The transverse-field Ising model on a polyhedron of 12 triangles and 8 quadrilaterals, at Γ = 0.5

With Pauli matrices on 16 sites, H = C − Γ Σ Xᵢ and C = Σ J ZᵢZⱼ over 34 bonds:
J = 2 on 1–2, 1–4, 2–10, 3–4, 5–7, 5–15, 7–8, 8–9, 10–11, 14–15, 14–16
J = 1 on 1–3, 1–6, 3–11, 4–5, 4–12, 7–16, 8–10, 9–10, 10–13, 11–13, 12–13, 12–15
J = −1 on 2–3, 2–8, 5–6, 5–12, 6–7, 6–8, 9–14, 9–16, 11–12, 13–14, 15–16
Bound the lowest energy E₀.

Bounds are rounded outwards (lower ones down, upper ones up), and the values g(b) are rounded down before they are summed. Errors come from the printed bounds.

C is least, −27, in 4 configurations, such as {2,3,5,6,8,11,12,13,14} down, which frustrates 1–4, 3–11, 6–7, 7–16, 9–10, 9–14, 11–13, 12–13. So −27 − 16×0.5 = −35 ≤ E₀ ≤ −27. Give each site half of its bonds' energy, of size at most ½Σ|J|. Xᵢ anticommutes with that, so E₀ ≥ −2×√(0.5² + 2²) − 5×√(0.5² + 2.5²) − 6×√(0.5² + 3²) − 3×√(0.5² + 3.5²) ≥ −45.726. That ignores frustration. Sharing out only 0.15C, and bounding the rest by C's minimum, E₀ ≥ −0.85×27 − 2×√(0.5² + 0.3²) − 5×√(0.5² + 0.375²) − 6×√(0.5² + 0.45²) − 3×√(0.5² + 0.525²) ≥ −33.453.

No off-diagonal element is positive, so E₀ ≥ min Hψ/ψ over configurations, for any ψ > 0 (Barta). Take ψ = r^(C/2) with r = 0.66. If flipping site i raises C by 2bᵢ, then Hψ/ψ = Σ g(bᵢ) with g(b) = −b/2 − 0.5×0.66ᵇ, which is at least −3.528 at b = 7, −3.042 at 6, −2.563 at 5, −2.095 at 4, −1.644 at 3, −1.218 at 2, −0.83 at 1, −0.5 at 0, −0.258 at −1, −0.148 at −2, −0.24 at −3, −0.636 at −4, −1.493 at −5, −3.05 at −6, −5.666 at −7. The worst configuration at 7 of the 29 values of C:
C | configurations | down spins of the worst | Hψ/ψ
−27 | 4 | {2,3,5,6,8,11,12,13,14} | 2g(7) + 2g(6) + g(5) + g(4) + 3g(3) + 4g(2) + 2g(1) + g(0) ≥ −29.762
−25 | 14 | {2,3,5,6,8,9,11,12,13,14} | 2g(7) + 3g(6) + 3g(3) + 4g(2) + 2g(1) + g(0) + g(−1) ≥ −28.404
−23 | 84 | {2…6,8,11,12,13,14} | g(7) + 3g(6) + 2g(5) + g(4) + g(3) + 2g(2) + 3g(1) + g(0) + g(−1) + g(−2) ≥ −27.351
−9 | 3528 | {1,5,7…12,14} | 2g(6) + g(5) + 2g(4) + g(3) + 2g(2) + 3g(1) + g(−1) + g(−2) + g(−3) + g(−4) + g(−7) ≥ −26.355
1 | 5948 | {2,3,6,11,12,13,14} | 2g(4) + 3g(3) + 2g(2) + 2g(1) + 2g(0) + g(−2) + g(−3) + g(−6) + 2g(−7) ≥ −28.988
11 | 2716 | {1,3,6,12,14} | g(4) + g(3) + 3g(2) + 2g(1) + g(0) + g(−2) + 2g(−3) + g(−4) + g(−5) + g(−6) + 2g(−7) ≥ −26.692
29 | 4 | {1…5,7…13,15} | g(−1) + 4g(−2) + 3g(−3) + 3g(−4) + 3g(−5) + g(−6) + g(−7) ≥ −16.673
The other 22 values of C give at least −28.095, so Barta's bound is E₀ ≥ −29.762.

The eigenvector certifies −28.22541 ≤ E₀ ≤ −28.22540. It has mean X ≈ 0.24, and weight ≈ 0.83 on the 4 minima of C. Optimized Barta and Rayleigh bounds, with sizes counted after symmetry, and errors from that upper end relative to the 1.2254 that it gains below −27:
  log ψ ∝ C (1 parameter, 0.1 s): −29.735 (123%) and −27.657 (46%)
  a weight per bond (34 parameters, 1 s): −28.358 (11%) and −28.128 (7.9%)
  + ZᵢZⱼ at distance 2 (88 parameters, 15 s): −28.261 (2.9%) and −28.210 (1.3%)
  + all ZᵢZⱼ (120 parameters, 5 s): −28.253 (2.3%) and −28.2161 (0.76%)
Minimizing ⟨H⟩ subject only to ⟨O†O⟩ ≥ 0 needs no enumeration. It gives −29.774 (126%; 376 moments) with O spanned by 1 and single Paulis and −28.647 (34%; 1287 moments, 0.6 s) with bond ZZ too.

The two simple lower bounds at other fields, each retuned, with wC shared out among the sites and the rest bounded by C's minimum:
Γ | w | anticommutation ≥ | r | Barta ≥ | E₀ ≤
0.25 | 0.05 | −30.26 | 0.59 | −28.14 | −27.43
1 | 0.25 | −39.87 | 0.733 | −33.84 | −30.86
3 | 0.8 | −65.59 | 0.8616 | −57.49 | −53.51
10 | 1 | −166.37 | 0.9519 | −163.23 | −161.66